Free energy of the Ising model with couplings of both signs in a field on the bilayer triangular lattice with two types of bond

The infinite bilayer triangular lattice has sites A and B in each cell (x,y). With a bare letter meaning cell 0, the bonds of type 1 are the translates of A–A(1,0), A–A(0,1), A–B, B–B(1,0) and B–B(0,1); those of type 2 are the translates of A–A(1,−1) and B–B(1,−1). Each site has a spin + or −, and δᵢⱼ is 1 for equal spins and 0 otherwise, while uᵢ is 1 for + and 0 for −. The Boltzmann weight has a factor (4/5)^δᵢⱼ for each bond of type 1, (3/2)^δᵢⱼ for each bond of type 2 and (5/2)^uᵢ for each site. Up to a shift of the energy's zero, that is H = −ΣJσᵢσⱼ − hΣσᵢ with βJ₁ = −0.112, βJ₂ = 0.203 and βh = 0.458. Z sums these weights on a box of N sites with free boundaries. Bound p = lim (ln Z)/N, which is −βf per site.

Bounds are rounded outwards (lower ones down, upper ones up). Gaps and percentages come from the printed numbers, unless stated otherwise.

Give the states +, − independent probabilities (7/10, 3/10) on every site. By Gibbs–Bogoliubov, p is at least any state's entropy plus its mean log weight, here 0.61086 + (29/20) ln(4/5) + (29/50) ln(3/2) + (7/10) ln(5/2), so p ≥ 1.1638.

Order the sites by y, then x, then letter, and write the weight as a product of one factor W per site, which depends on that site and on a few earlier ones, its shield. Summing over the last site turns its W into a number R(shield), and so on backwards, so each site multiplies Z by between min R and max R. Moving a positive factor from some sites in one W to their translates in another leaves p unchanged, and can make R more even. Each site is numbered 0, and its shield 1, 2, … is the first k of its list, but always includes those before the semicolon, with which it interacts.
A: A(−1,0), A(1,−1), A(0,−1); A(2,−1), B(1,−1), B(−1,0), B(0,−1), B(2,−1), A(3,−1), A(−2,0), B(3,−1)
B: A, B(−1,0), B(1,−1), B(0,−1); B(2,−1), B(3,−1), A(−1,0), A(2,−1), B(−2,0), A(1,−1), A(3,−1)

With nothing moved, only the sites that interact with site 0 matter.
A: W = (4/5)^(δ₀₁ + δ₀₃) · (3/2)^δ₀₂ · (5/2)^u₀, so R(+++) = 12/5 + 1 = 17/5, R(++−) = R(−++) = 3 + 4/5 = 19/5, R(+−+) = 8/5 + 3/2 = 31/10, R(+−−) = R(−−+) = 2 + 6/5 = 16/5, R(−+−) = 15/4 + 16/25 = 439/100, R(−−−) = 5/2 + 24/25 = 173/50.
B: W = (4/5)^(δ₀₁ + δ₀₂ + δ₀₄) · (3/2)^δ₀₃ · (5/2)^u₀, so R(++++) = 73/25, R(+++−) = R(+−++) = R(−+++) = 16/5, R(++−+) = 32/25 + 3/2 = 139/50, R(++−−) = R(+−−+) = R(−+−+) = 14/5, R(+−+−) = R(−++−) = R(−−++) = 91/25, R(+−−−) = R(−+−−) = R(−−−+) = 74/25, R(−−+−) = 15/4 + 64/125 = 2131/500, R(−−−−) = 817/250.
Hence 31/10 × 139/50 ≤ e^(2p) ≤ 439/100 × 2131/500, and 1.076 ≤ p ≤ 1.465.

At k = 3, move factors from 1 of A to 0 of A; 2 of A to 0 of A; 3 of A to 0 of A; 2 of B to 0 of B; 3 of B to 0 of B and 4 of B to 0 of B.
A: W = (4/5)^(δ₀₁ + δ₀₃) · (3/2)^δ₀₂ · (5/2)^u₀ · (11/12)^(2u₀ − u₁ − u₃) · (13/11)^(u₀ − u₂), so R(+++) = 2.400 + 1.007 = 3.407, R(++−) = R(−++) = 2.750 + 0.738 = 3.488, R(+−+) = 1.891 + 1.785 = 3.676, R(+−−) = R(−−+) = 2.167 + 1.309 = 3.476, R(−+−) = 3.151 + 0.542 = 3.693, R(−−−) = 2.483 + 0.960 = 3.443.
B: W = (4/5)^(δ₀₁ + δ₀₂ + δ₀₄) · (3/2)^δ₀₃ · (5/2)^u₀ · (17/19)^(2u₀ − u₂ − u₄) · (6/5)^(u₀ − u₃), so R(++++) = 2.961, R(+++−) = R(+−++) = 2.892, R(++−+) = 3.410, R(++−−) = R(+−−+) = 3.059, R(+−+−) = 2.935, R(+−−−) = 1.921 + 0.960 = 2.881, R(−+++) = 3.233, R(−++−) = R(−−++) = 3.280, R(−+−+) = 3.419, R(−+−−) = R(−−−+) = 3.220, R(−−+−) = 3.002 + 0.427 = 3.429, R(−−−−) = 3.170.
Hence, rounding outwards, 3.406 × 2.881 ≤ e^(2p) ≤ 3.693 × 3.429, and 1.141 ≤ p ≤ 1.270.

Next, arbitrary moved factors are optimized for each side separately, the lower one by a local search. The upper bound is then the Markov entropy decomposition, which replaces the entropy per site by that of a site given its shield. Gaps are relative to Δ = p − 1.0751, the gain over uniformly random states, which is 0.121 at the midpoint of the best bounds.
k | shield states | p ≥ | p ≤ | gap/Δ | time
3 | 24 | 1.169 | 1.218 | 40% | 0.1 s
4 | 32 | 1.179 | 1.214 | 29% | 0.1 s
5 | 64 | 1.188 | 1.208 | 17% | 0.1 s
6 | 128 | 1.190 | 1.206 | 13% | 0.2 s
7 | 256 | 1.1920 | 1.2012 | 7.6% | 0.2 s
8 | 512 | 1.1935 | 1.1991 | 4.6% | 0.3 s
9 | 1,024 | 1.1943 | 1.1982 | 3.2% | 1 s
10 | 2,048 | 1.1950 | 1.1970 | 1.7% | 7 s
11 | 4,096 | 1.1953 | 1.1968 | 1.2% | 23 s

Adding A(−2,0) for A and A(1,−1) for B at k = 10 divides the gap by 2.0, while adding B(−1,0) for A and B(3,−1) for B at k = 6 removes 20% of it. The Bethe approximation, 1.1915, lies 3.1% of Δ below the best lower bound. At k = 8, the upper bound is 1.465 with nothing moved, 1.2324 with one-site factors, 1.2011 with pairs, 1.1992 with triples and 1.1991 with four-site factors, as with all factors. Leaving one site that doesn't interact with site 0 out of a k = 8 shield raises the unrounded upper bound by these shares of Δ: for A, A(2,−1) 3.2%, B(1,−1) 4.0%, B(−1,0) 3.1%, B(0,−1) 2.4%, B(2,−1) 0.79%; for B, B(2,−1) 3.4%, B(3,−1) 0.24%, A(−1,0) 0.27%, A(2,−1) 0.63%.

The local distribution that attains the k = 11 upper bound has, uncertified, ⟨δᵢⱼ⟩ = 0.492 on type 1, ⟨δᵢⱼ⟩ = 0.655 on type 2 and ⟨uᵢ⟩ = 0.668, against 0.580, 0.580 and 0.700 in the product state. With the weight (5/2)^(uᵢ) changed to w^(uᵢ), w = 25/11 gives p ≤ 1.1340 and w = 11/4 gives p ≤ 1.2613. As p is convex in ln w, with slope ⟨uᵢ⟩, chords to p ≥ 1.1953 prove 0.643 ≤ ⟨uᵢ⟩ ≤ 0.693, averaged over sites.